Temple's bound by hand for the lowest Pᵉ level of (p̄, μ⁻, ⁴He)

Particle 1 is an antiproton of mass 8.88, 2 is a muon of mass 1, and 3 is a ⁴He nucleus of mass 35.28, idealized as nonrelativistic point charges in continuous space. With ħ, e and the muon's mass set to 1,
H = p₁²/17.76 + p₂²/2 + p₃²/70.56 − 2/r₁ − 2/r₂ + 1/r₁₂,
where r₁ and r₂ are measured from particle 3 and p₃ = −p₁ − p₂.
The Pᵉ sector has L = 1 and even parity. It has no s orbitals, so its continuum starts at E∞ = −3.54717391…, the 2p energy of (p̄, ⁴He), whose reduced mass is about 7.094. Enclose its lowest level E₁ with a single exponential, relative to the binding energy B = E∞ − E₁.

Bounds are rounded outwards (lower ones down, upper ones up). Gaps and the final percentages come from the printed numbers.

Removing the recoil. Particle 3's kinetic energy and a share of particle 1's attraction form a hydrogenic problem, with no s wave in this sector, so p₃²/70.56 − 0.402/r₁ ≥ −35.28 × 0.402²/8. That leaves an atom with a fixed centre:
H ≥ H′ = p₁²/17.76 + p₂²/2 − 1.598/r₁ − 2/r₂ + 1/r₁₂ − 0.7126736…

The next level. Removing the positive term 1/r₁₂ lowers the first levels to −4.047174… (2p2p), −3.769396… (2p3p), −3.672174… (2p4p) and −3.627174… (2p5p). On 2p2p, 2p3p and 2p4p, r₁₂ has the matrix D ≈ [2.5294, −0.87760, −0.36614; −0.87760, 6.2631, −1.8766; −0.36614, −1.8766, 11.507], and by Cauchy–Schwarz 1/r₁₂ is at least the operator that is D⁻¹ on them and 0 elsewhere (Bazley's projection). Adding D⁻¹ to their energies gives [−3.625281, 0.066383, 0.024250; 0.066383, −3.591083, 0.031192; 0.024250, 0.031192, −3.579412], with eigenvalues −3.67673, −3.60376 and −3.51529. 2p5p and the higher states stay put, so, rounding down, E₂ ≥ −3.6272. With no level in between, (H − E₁)(H + 3.6272) ≥ 0, which is Temple's E₁ ≥ ⟨H⟩ − σ²/(−3.6272 − ⟨H⟩) for a state with ⟨H⟩ < −3.6272 and variance σ².

An uncorrelated function. Take φ = A exp(−7.09r₁ − 0.45r₂), with wⱼ = xⱼ + iyⱼ, A = w₁z₂ − z₁w₂ and θᵢ the angle at particle i:
Hφ/φ ≈ −3.646947 − 0.00122572/r₁ − 1.07449/r₂ + 1/r₁₂ − 0.0904337 cos θ₃.
Here ⟨1/r₁⟩ = 3.545, ⟨1/r₂⟩ = 0.225, ⟨1/r₁₂⟩ ≈ 0.224111 and ⟨cos θ₃⟩ = 0, so ⟨H⟩ ≈ −3.646947 − 0.004345 − 0.241760 + 0.224111 = −3.668941, which rounds up to −3.6689. Also ⟨1/r₁₂²⟩ ≈ 0.0667305, ⟨1/r₁²⟩ ≈ 16.7560, ⟨1/(r₁r₁₂)⟩ ≈ 0.795515, ⟨1/r₂²⟩ = 0.0675, ⟨1/(r₂r₁₂)⟩ ≈ 0.0668175, ⟨cos² θ₃⟩ = 0.2 and ⟨cos θ₃/r₁₂⟩ ≈ 0.00462412. The covariances of 1/r₁, 1/r₂, 1/r₁₂ and cos θ₃ are
[4.1890, 0, 0.0010415, 0; 0, 0.016875, 0.016393, 0; 0.0010415, 0.016393, 0.016505, 0.0046241; 0, 0, 0.0046241, 0.20000].
Weighted by the coefficients in Hφ/φ, the diagonal gives 0.000006 + 0.019483 + 0.016505 + 0.001636 and the cross terms −0.036067, so σ² ≈ 0.00156. Subtracting 0.00156/0.0417 gives −3.7064 ≤ E₁ ≤ −3.6689.

A correlated function. Take φ = A exp(−7.09r₁ − 0.4r₂ − 0.05r₁₂):
Hφ/φ ≈ −3.626486 − 0.00122572/r₁ − 1.17732/r₂ + 1.11126/r₁₂ − 0.0399212 cos θ₁ − 0.02 cos θ₂ − 0.0803855 cos θ₃.
Here ⟨1/r₁⟩ ≈ 3.54640, ⟨1/r₂⟩ ≈ 0.224901, ⟨1/r₁₂⟩ ≈ 0.224210, ⟨cos θ₁⟩ ≈ 0.0561947, ⟨cos θ₂⟩ ≈ 0.996052 and ⟨cos θ₃⟩ ≈ 0.00702434, so ⟨H⟩ ≈ −3.626486 − 0.004347 − 0.264780 + 0.249156 − 0.002243 − 0.019921 − 0.000565 = −3.669186, which rounds up to −3.6691. The covariances of 1/r₁, 1/r₂, 1/r₁₂, cos θ₁, cos θ₂ and cos θ₃ are
[4.19101, 1.15606e-4, 9.24845e-4, −0.0396882, 0.00462423, −0.00496102; 1.15606e-4, 0.0168334, 0.0163929, 0.00462423, −8.04738e-4, −5.67517e-6; 9.24845e-4, 0.0163929, 0.0165454, −4.47178e-5, −7.92622e-4, 0.00462423; −0.0396882, 0.00462423, −4.47178e-5, 0.199605, −2.23589e-4, −0.198441; 0.00462423, −8.04738e-4, −7.92622e-4, −2.23589e-4, 1.07762e-4, −2.27007e-4; −0.00496102, −5.67517e-6, 0.00462423, −0.198441, −2.27007e-4, 0.200059].
Weighted by the coefficients in Hφ/φ, the diagonal gives 0.0000063 + 0.0233325 + 0.0204319 + 0.0003181 + 0.00000004 + 0.0012927 and the cross terms −0.0445667, so σ² ≈ 8.15e-4. Subtracting 8.15e-4/0.0419 gives −3.6886 ≤ E₁ ≤ −3.6691.

For scale, a separate calculation with 111 Hylleraas terms gives −3.67031175 ≤ E₁ ≤ −3.67031137, whose upper end gives B ≈ 0.123. These are several choices of exp(−αr₁ − βr₂ + γr₁₂), some tuned on a coarse grid:
choice | α, β, γ | E₁ ≤ | σ² | E₁ ≥ | gap/B
hydrogenic | 7.0943…, 0.9724…, 0 | −3.5556 | 0.0719 | none, as ⟨H⟩ > −3.6272 | –
tuned for ⟨H⟩ at γ = 0 | 7.09, 0.5, 0 | −3.6698 | 0.001736 | −3.7106 | 0.33
tuned for Temple at γ = 0 | 7.09, 0.45, 0 | −3.6689 | 0.00156 | −3.7064 | 0.30
tuned for ⟨H⟩ | 7.09, 0.45, −0.05 | −3.6701 | 9.28e-4 | −3.6918 | 0.18
tuned for Temple | 7.09, 0.4, −0.05 | −3.6691 | 8.15e-4 | −3.6886 | 0.16
exact cusps | 7.0943…, 0.9724…, 0.4493… | −3.64979 | 0.0602 | −6.32 | 22

One more term, ψ = (1 + t f) A exp(−7.09r₁ − 0.4r₂ − 0.05r₁₂), with t chosen for the lower bound:
f | t | E₁ ≤ | σ² | E₁ ≥ | gap/B
r₁₂² | −0.0014 | −3.6697 | 7.42e-4 | −3.6872 | 0.14
r₁r₂ cos θ₃ | 0.0036 | −3.6692 | 7.15e-4 | −3.6863 | 0.14
r₂² | 0.004 | −3.6665 | 8.16e-4 | −3.6873 | 0.17
The table leaves out f = r₁₂, (r₁ − r₂)², r₁r₂, r₁, r₂ and (r₁₂ − r₂), each of which removes under 3% of the lower bound's error. For f = r₁r₂ cos θ₃, in Lehmann's form, E₁ ≥ −3.6272 + ‖(H + 3.6272)ψ‖²/⟨ψ|H + 3.6272|ψ⟩ ≈ −3.6272 − (0.002578 − 0.05432t + 7.591t²)/(0.04199 + 0.01843t − 2.651t²), which at t = 0.0036 is at least −3.6863.

Measured from −3.67031137, that function's upper bound is 0.90% of B higher and its lower bound 13% lower, against 310% without repulsion. Bazley's small matrix itself gives E₁ ≥ −3.6768, which is 5.3% lower, and so beats every Temple bound from these one- and two-term functions.